The C6–C7 π bond order in cyclooctatetraene from density matrices under an energy cap

Cyclooctatetraene, C₈H₈, is the planar ring CH–CH–CH–CH–CH–CH–CH–CH, numbered 1 to 8 in that order. The ring atoms lie on a circle in the yz plane, with z pointing from its centre to the middle of C1–C2 and numbers increasing from +z towards +y, and outside bonds are radial. Its bonds, and their symmetric copies, are C1–C2 = 1.35, C2–C3 = 1.47 and C–H = 1.09 Å. Ĥ is the Coulomb Hamiltonian of 8 π electrons (48 more are frozen) in 8 orbitals: π₁² π₂² π₃² π₄² of Hartree–Fock (RHF) in cc-pVDZ, and the 4 virtual π combinations closest to the STO-3G space. Its rounded integrals define a finite-basis problem, not the continuum one. Energies are in mEh, with totals counted from E(RHF) = −307.525 Eh. The Fock levels are π₁ −482, π₂ −401, π₃ −401, π₄ −262, π₅ 113, π₆ 325, π₇ 325 and π₈ 466. Percentages are uncertified weights of vectors in excitations i → a of the RHF determinant (only the largest are listed).

ψ is the lowest of 468 ¹Ag states (in D₂h), and A is the C6–C7 π bond order, ½(u†v + v†u) summed over spin, for their atomic p_x orbitals u and v, averaged over its D₂h images. Operators are projected on these states. Atomic orbitals are the valence STO-3G functions, projected on the active orbitals and Löwdin-orthogonalized. Enclose ⟨A⟩ in ψ by semidefinite programs over the 316 elements of the one- and two-electron density matrices, given the electron number N, the spin S and an upper bound U on the energy. Bounds are rounded outwards. Widths are taken from the printed bounds; other table entries, intermediate steps and diagnostics use unrounded values.

The one-electron matrix of A has the rounded eigenvalues −0.125 (×4), 0.125 (×4). Filling the unrounded ones from either end with 4 pairs gives A₋ = −1 ≤ A ≤ A₊ = 1. Shell by shell, RHF gives 2×0.1250 (π₁) + 2×0.0653 (π₂) + 2×0.0653 (π₃) − 2×0.1250 (π₄) ≈ 0.261. Every state has ⟨O†O⟩ ≥ 0 for O ~ aa (D), a†a† (Q) and a†a (G), and ⟨O†O + OO†⟩ ≥ 0 for aaa (T1) and a†aa (T2). For O ~ a†a that keep its spin and spatial symmetry, the eigenstate ψ also obeys 4 Brillouin equations ⟨[Ĥ, O]⟩ = 0 (B) and, being the lowest, stability, ⟨[O†, [Ĥ, O]]⟩ ≥ 0 (St). So ⟨A⟩ lies between the extremes of A over all density matrices that pass these tests and have ⟨Ĥ⟩ ≤ U; no gap is needed. With U = −106.05, from full CI, verified dual solutions give these intervals, whose widths are in units of 0.00366, the distance from RHF's 0.26123 to the uncertified true 0.25757:
conditions | largest block | seconds | energy ≥ | ⟨A⟩ | width
D and occupations ≤ 2 | 12 | 0.31 | −2184 | [−1.00, A₊] | 550
DQ | 12 | 0.34 | −1081 | [−0.30, 0.80] | 300
DQG | 16 | 0.71 | −117 | [0.20, 0.36] | 44
DQG + B | 16 | 0.74 | −117 | [0.23, 0.34] | 30
DQG + T1 + T2 | 128 | 24 | −106.36 | [0.246, 0.271] | 6.8
DQG + T1 + T2 + B | 128 | 24 | −106.36 | [0.251, 0.266] | 4.1

B removes 31% of the DQG width. It cannot raise the energy bound, since the relaxed set is closed under orbital rotations. T1 and T2 take the distance from that bound to U from 10.95 to 0.31, for which a square-root law predicts a width of 0.16×√(0.31/10.95) ≈ 0.027; it is 0.025. Keeping occupations between 0 and 2, DQG + B gives [0.23, 0.37] without D, [0.23, 0.36] without Q and [−0.30, 0.77] without G.

On states of this N and S, with the squares O†O sorted by O's spin, the DQG certificates read, with rounded multipliers, A − 0.20 ⪰ 0.00347(U − Ĥ) + squares, whose mean in ψ includes 54% from singlet G, 16% from triplet D and 13% from triplet G; and 0.36 − A ⪰ 0.00446(U − Ĥ) + squares, whose mean in ψ includes 27% from singlet G, 23% from triplet G and 20% from singlet D. DQG's extreme one-electron density matrices (uncertified) differ most in:
element | of A | at the minimum | in ψ | at the maximum
π₂–π₆ | 0.107 | −0.118 | −0.013 | 0.120
π₃–π₇ | 0.107 | −0.118 | −0.013 | 0.120
π₄ | −0.125 | 1.898 | 1.883 | 1.691
π₅ | 0.125 | 0.116 | 0.134 | 0.313
The minimum has |⟨[Ĥ, O]⟩| = 120 for the rotation of π₂ into π₆, and a violated doublet T2 condition, led by a†(π₁) a(π₃) a(π₅). The maximum has |⟨[Ĥ, O]⟩| = 81 for the rotation of π₂ into π₆, and a violated doublet T2 condition, led by a†(π₅) a(π₄) a(π₅).

Looser caps give these intervals, beside the extremes over genuine states under the same cap:
cap U | all ¹Ag states (uncertified) | DQG | DQG + B | DQG + B + St
none | – | [A₋, A₊] | [−0.83, 0.88] | [−0.08, 0.88]
0 (RHF) | [0.03, 0.59] | [0.02, 0.65] | [0.13, 0.62] | [0.13, 0.62]
−96.4 (CISD) | [0.19, 0.33] | [0.17, 0.40] | [0.22, 0.38] | [0.22, 0.38]
−106.05 (full CI) | [0.2552, 0.2600] | [0.20, 0.36] | [0.23, 0.34] | [0.23, 0.34]

With no cap, B and St leave 48% of DQG's interval, and B alone 86%. Every interval contains the RHF value, 0.2612, so the direction of the correlation shift is not decided.